A waveguide of width 4 with two bulges

x | 0 | 1 | 3 | 4 | 5 | 8 | 11 | 14 | 18
ceiling | 4 | 5 | 2 | 3 | 2 | 3 | 5 | 2 | 4
floor | 0 | 0 | 0 | 0 | 0 | 0 | 0 | 0 | 0

Two hard walls run straight between these heights, and level beyond them. Bound the eigenvalues λₙ of −∇² below the continuum.

Bounds are rounded outwards (lower ones down, upper ones up).

The continuum's edge is π²/16 = 0.6168503. A cross-section of width w costs at least V = π²/w², so the lowest level of −f″ + Vf is a lower bound. Trial states f(x) times the local transverse ground state instead see W = V + (π²(a² + ab + b²)/3 + (a − b)²/4)/w², where a and b are the floor's and ceiling's slopes. So every level of −f″ + Wf is an upper bound (Born–Huang).

x | w | a, b | Ww²
0 to 1 | 4 to 5 | 0, 1 | 4π²/3 + 1/4 = 13.41
1 to 3 | 5 to 2 | 0, −3/2 | 7π²/4 + 9/16 = 17.83
3 to 4 | 2 to 3 | 0, 1 | 4π²/3 + 1/4 = 13.41
4 to 5 | 3 to 2 | 0, −1 | 4π²/3 + 1/4 = 13.41
5 to 8 | 2 to 3 | 0, 1/3 | 28π²/27 + 1/36 = 10.26
8 to 11 | 3 to 5 | 0, 2/3 | 31π²/27 + 1/9 = 11.44
11 to 14 | 5 to 2 | 0, −1 | 4π²/3 + 1/4 = 13.41
14 to 18 | 2 to 4 | 0, 1/2 | 13π²/12 + 1/16 = 10.75

At the energy edge − κ², the solution that decays on the left starts with f′/f = κ. By Sturm, a level lies lower exactly if f has a node or ends with f′/f < −κ. In unit steps, integrate with each step's least V at κ = 0.053, and with its largest W at κ = 0. The integration carries unrounded values.

to x | w there | least V | f′/f | largest W | f′/f
1 | 5 | 0.395 | −0.174 | 0.838 | 0.206
2 | 7/2 | 0.395 | −0.506 | 1.456 | 0.748
3 | 2 | 0.806 | −0.621 | 4.459 | 1.926
4 | 3 | 1.097 | −0.438 | 3.352 | 1.663
5 | 2 | 1.097 | −0.034 | 3.352 | 1.654
6 | 7/3 | 1.813 | 0.862 | 2.566 | 1.411
7 | 8/3 | 1.388 | 0.877 | 1.885 | 1.153
8 | 3 | 1.097 | 0.736 | 1.443 | 0.945
9 | 11/3 | 0.734 | 0.499 | 1.271 | 0.834
10 | 13/3 | 0.526 | 0.269 | 0.851 | 0.593
11 | 5 | 0.395 | 0.025 | 0.609 | 0.367
12 | 4 | 0.395 | −0.206 | 0.838 | 0.427
13 | 3 | 0.617 | −0.256 | 1.490 | 0.833
14 | 2 | 1.097 | 0.207 | 3.352 | 1.614
15 | 5/2 | 1.579 | 0.818 | 2.689 | 1.449
16 | 3 | 1.097 | 0.723 | 1.721 | 1.092
17 | 7/2 | 0.806 | 0.538 | 1.195 | 0.822
18 | 4 | 0.617 | 0.352 | 0.878 | 0.605

The first ends above −0.053 with no node, so no level is below 0.6140. The second fails to show binding. These and finer steps give these levels, where with V only the first is a bound:

step | levels with V | with W
1 | 0.61508 | unbound
1/4 | unbound | unbound
1/32 | unbound | unbound

Neumann cuts at x = 0 and 18 leave level 1 at or above 0.8463, so no level lies below the edge.